Where Temple's bound loses for ¹A₁, ³T₂ and ¹T₂ in H₅³⁺ (centred tetrahedron, R = 1.25 bohr)

Two electrons move in the continuum around fixed nuclei: H(2), H(3), H(4) and H(5) form a regular tetrahedron, at a distance R from H(1) at its centre, where R = 1.25. In atomic units Ĥ = h₁ + h₂ + 1/r₁₂, with h = −∇²/2 − 1/r_H(1) − 1/r_H(2) − 1/r_H(3) − 1/r_H(4) − 1/r_H(5). Energies omit the nuclear repulsion, 4·1/1.25 + 6·1/2.0412 ≈ 6.139. The point group is Td, with H(1) at (0, 0, 0) and H(2) at (0.72, 0.72, 0.72) and the others placed by symmetry. In each of the sectors ¹A₁ (totally symmetric), ³T₂ (transforming like z) and ¹T₂, the levels are E₀ ≤ E₁ ≤ …, with each multiplet counted once. How is a trial function's residual spread over kinetic energy, and what does weighting it gain?

Bounds are rounded outwards (lower ones and ρ down, upper ones up), and gaps and percentages come from the printed numbers. Gaps, w and w·m are rounded up, and shares of ‖r‖² down.

Certified lower bounds on the levels of h include −3.466 (1a₁), −2.279 (1t₂), −1.642 (2a₁), −1.356 (2t₂) and −1.090 (3t₂). Their sums bound the levels of Ĥ, as the repulsion is positive. Bazley's projection, 1/r₁₂ ≥ (Q r₁₂ Q)⁻¹ with Q spanned by the pairs of 40 orbitals, restores part of it:

sector | some low configurations without repulsion | Bazley's E₀ ≥ | Bazley's E₁ ≥
¹A₁ | (1a₁)² −6.932, 1a₁ 2a₁ −5.108, (1t₂)² −4.558 | −6.122 | −4.571
³T₂ | 1a₁ 1t₂ −5.745, 1a₁ 2t₂ −4.822, 1a₁ 3t₂ −4.556 | −5.208 | −4.391
¹T₂ | 1a₁ 1t₂ −5.745, 1a₁ 2t₂ −4.822, (1t₂)² −4.558 | −5.051 | −4.393

For a normalized ψ of K symmetrized correlated Gaussians, λ = ⟨Ĥ⟩ is an upper bound and r = (Ĥ − λ)ψ is the residual. If λ < ρ ≤ E₁, then (Ĥ − E₀)(Ĥ − ρ) ≥ 0, which gives Temple's E₀ ≥ λ − ‖r‖²/(ρ − λ). Even with half its kinetic energy, h is certified to stay above −4.3. So with T the electrons' kinetic energy and any s > 0, Ĥ + c ≥ (T + s)/2 for c = 8.6 + s/2. Dividing the product by Ĥ + c discounts the residual's short wavelengths, and gives the weighted bound E₀ ≥ λ − μ(ρ + c)/(ρ − λ) for a certified μ ≥ 2⟨r|(T + s)⁻¹|r⟩. Both norms are rounded up far enough to cover the rounding of λ.

Both norms come from m(t) = ⟨r|exp(−tT)|r⟩, in which kinetic energies above about 1/t are damped: ‖r‖² = m(0), and μ must be at least 2∫exp(−st)m(t)dt over t > 0. That integrand is convex, so trapezoids overestimate it, and any μ ≥ Σ w·m will do. The weight w is exp(−st) times the lengths of the intervals beside t, with 2/s for the unbounded one. Each sector's first table has m for several bases, and that sum for the largest, all rounded up. Its second compares some smaller bases' gaps with their error, estimated by the height δ of their λ above the best one.

¹A₁ has ρ = −4.571, s = 2 and c = 9.6:

t | m, K = 8 | m, K = 32 | m, K = 128 | w | w·m
0 | 0.570 | 0.116 | 0.0155 | 5.00×10⁻⁶ | 7.75×10⁻⁸
5×10⁻⁶ | not computed | not computed | 0.00133 | 2.00×10⁻⁵ | 2.66×10⁻⁸
2×10⁻⁵ | not computed | not computed | 0.000530 | 9.50×10⁻⁵ | 5.04×10⁻⁸
0.0001 | not computed | 0.0227 | 0.000153 | 0.000480 | 7.35×10⁻⁸
0.0005 | 0.289 | 0.00678 | 4.37×10⁻⁵ | 0.00190 | 8.31×10⁻⁸
0.002 | 0.142 | 0.00295 | 1.48×10⁻⁵ | 0.00947 | 1.41×10⁻⁷
0.01 | 0.0407 | 0.000890 | 4.32×10⁻⁶ | 0.0471 | 2.04×10⁻⁷
0.05 | 0.0110 | 0.000151 | 9.78×10⁻⁷ | 0.172 | 1.69×10⁻⁷
0.2 | 0.00176 | 1.62×10⁻⁵ | 1.50×10⁻⁷ | 0.637 | 9.56×10⁻⁸
1 | 0.000156 | 1.59×10⁻⁶ | 7.88×10⁻⁹ | 0.244 | 1.93×10⁻⁹

The sum is at most 9.23×10⁻⁷. With μ = 9.23×10⁻⁷ and λ = −6.09466869 the gap is 9.23×10⁻⁷·5.029/1.52366869 ≤ 0.00000305, against Temple's 0.0155/1.52366869 ≤ 0.0102. So E₀ ∈ [−6.09467174, −6.09466869].

K | λ | δ | ‖r‖² | μ | Temple gap/δ | weighted gap/δ
2 | −6.045 | 0.0497 | 1.55 | 0.110 | 21 | 7.6
4 | −6.0825 | 0.0122 | 1.03 | 0.0301 | 56 | 8.2
8 | −6.0917 | 0.00297 | 0.570 | 0.00715 | 126 | 8.0
16 | −6.09419 | 0.000479 | 0.275 | 0.00123 | 377 | 8.5
32 | −6.094616 | 5.27×10⁻⁵ | 0.116 | 0.000143 | 1445 | 9.0

³T₂ has ρ = −4.391, s = 2 and c = 9.6:

t | m, K = 8 | m, K = 32 | m, K = 128 | w | w·m
0 | 0.562 | 0.129 | 0.0205 | 2.00×10⁻⁵ | 4.10×10⁻⁷
2×10⁻⁵ | not computed | not computed | 0.00179 | 0.000100 | 1.79×10⁻⁷
0.0001 | not computed | not computed | 0.000690 | 0.000480 | 3.32×10⁻⁷
0.0005 | not computed | 0.0168 | 0.000257 | 0.00190 | 4.89×10⁻⁷
0.002 | 0.187 | 0.00811 | 0.000119 | 0.00947 | 1.13×10⁻⁶
0.01 | 0.0639 | 0.00227 | 4.35×10⁻⁵ | 0.0471 | 2.05×10⁻⁶
0.05 | 0.0189 | 0.000543 | 1.13×10⁻⁵ | 0.172 | 1.95×10⁻⁶
0.2 | 0.00341 | 8.91×10⁻⁵ | 1.82×10⁻⁶ | 0.637 | 1.16×10⁻⁶
1 | 0.000216 | 4.13×10⁻⁶ | 9.94×10⁻⁸ | 0.244 | 2.43×10⁻⁸

The sum is at most 7.73×10⁻⁶. With μ = 7.73×10⁻⁶ and λ = −5.2011011 the gap is 7.73×10⁻⁶·5.209/0.8101011 ≤ 0.0000498, against Temple's 0.0205/0.8101011 ≤ 0.0254. So E₀ ∈ [−5.2011509, −5.2011011].

K | λ | δ | ‖r‖² | μ | Temple gap/δ | weighted gap/δ
2 | −5.136 | 0.0651 | 1.27 | 0.117 | 26 | 13
4 | −5.181 | 0.0201 | 0.889 | 0.0396 | 56 | 13
8 | −5.1959 | 0.00520 | 0.562 | 0.0115 | 134 | 14
16 | −5.1999 | 0.00120 | 0.338 | 0.00265 | 348 | 14
32 | −5.20094 | 0.000161 | 0.129 | 0.000433 | 989 | 17

¹T₂ has ρ = −4.393, s = 2 and c = 9.6:

t | m, K = 8 | m, K = 32 | m, K = 128 | w | w·m
0 | 0.780 | 0.208 | 0.0326 | 2.00×10⁻⁵ | 6.52×10⁻⁷
2×10⁻⁵ | not computed | not computed | 0.00482 | 0.000100 | 4.82×10⁻⁷
0.0001 | not computed | not computed | 0.00162 | 0.000480 | 7.78×10⁻⁷
0.0005 | not computed | 0.0389 | 0.000550 | 0.00190 | 1.05×10⁻⁶
0.002 | 0.361 | 0.0146 | 0.000245 | 0.00947 | 2.33×10⁻⁶
0.01 | 0.144 | 0.00456 | 9.71×10⁻⁵ | 0.0471 | 4.58×10⁻⁶
0.05 | 0.0387 | 0.00101 | 2.56×10⁻⁵ | 0.172 | 4.41×10⁻⁶
0.2 | 0.00654 | 0.000156 | 4.00×10⁻⁶ | 0.637 | 2.55×10⁻⁶
1 | 0.000313 | 8.35×10⁻⁶ | 1.75×10⁻⁷ | 0.244 | 4.27×10⁻⁸

The sum is at most 1.69×10⁻⁵. With μ = 1.69×10⁻⁵ and λ = −5.024560 the gap is 1.69×10⁻⁵·5.207/0.631560 ≤ 0.000140, against Temple's 0.0326/0.631560 ≤ 0.0517. So E₀ ∈ [−5.024700, −5.024560].

K | λ | δ | ‖r‖² | μ | Temple gap/δ | weighted gap/δ
2 | −4.936 | 0.0886 | 1.49 | 0.159 | 31 | 17
4 | −4.988 | 0.0366 | 1.09 | 0.0694 | 50 | 17
8 | −5.013 | 0.0116 | 0.780 | 0.0228 | 108 | 17
16 | −5.0224 | 0.00216 | 0.401 | 0.00497 | 295 | 19
32 | −5.02425 | 0.000310 | 0.208 | 0.000808 | 1063 | 21

At most 2.72 m(t) of ‖r‖² can lie at kinetic energies T < 1/t, so the rest lies higher. That share is shown for the largest basis, using a lower bound on its ‖r‖². The table also gives the factors by which the error and the two norms fall as K grows, and the enclosure's width relative to the ionization energy (the ion's ground energy, from a separate trial function, less this level's upper bound: −3.466 + 6.094 = 2.628 for ¹A₁, −3.466 + 5.201 = 1.735 for ³T₂, −3.466 + 5.024 = 1.558 for ¹T₂).

sector | share of ‖r‖² | K | δ falls by | μ by | ‖r‖² by | width | seconds for the largest basis
¹A₁ | 1 − 2.72·0.00133/0.0153 ≥ 76% at T > 200000 | 8 → 32 | 56 | 50 | 4.9 | 0.00012% | 150
³T₂ | 1 − 2.72·0.00179/0.0203 ≥ 76% at T > 50000 | 8 → 32 | 32 | 27 | 4.4 | 0.0029% | 54
¹T₂ | 1 − 2.72·0.00162/0.0324 ≥ 86% at T > 10000 | 8 → 32 | 37 | 28 | 3.8 | 0.0090% | 54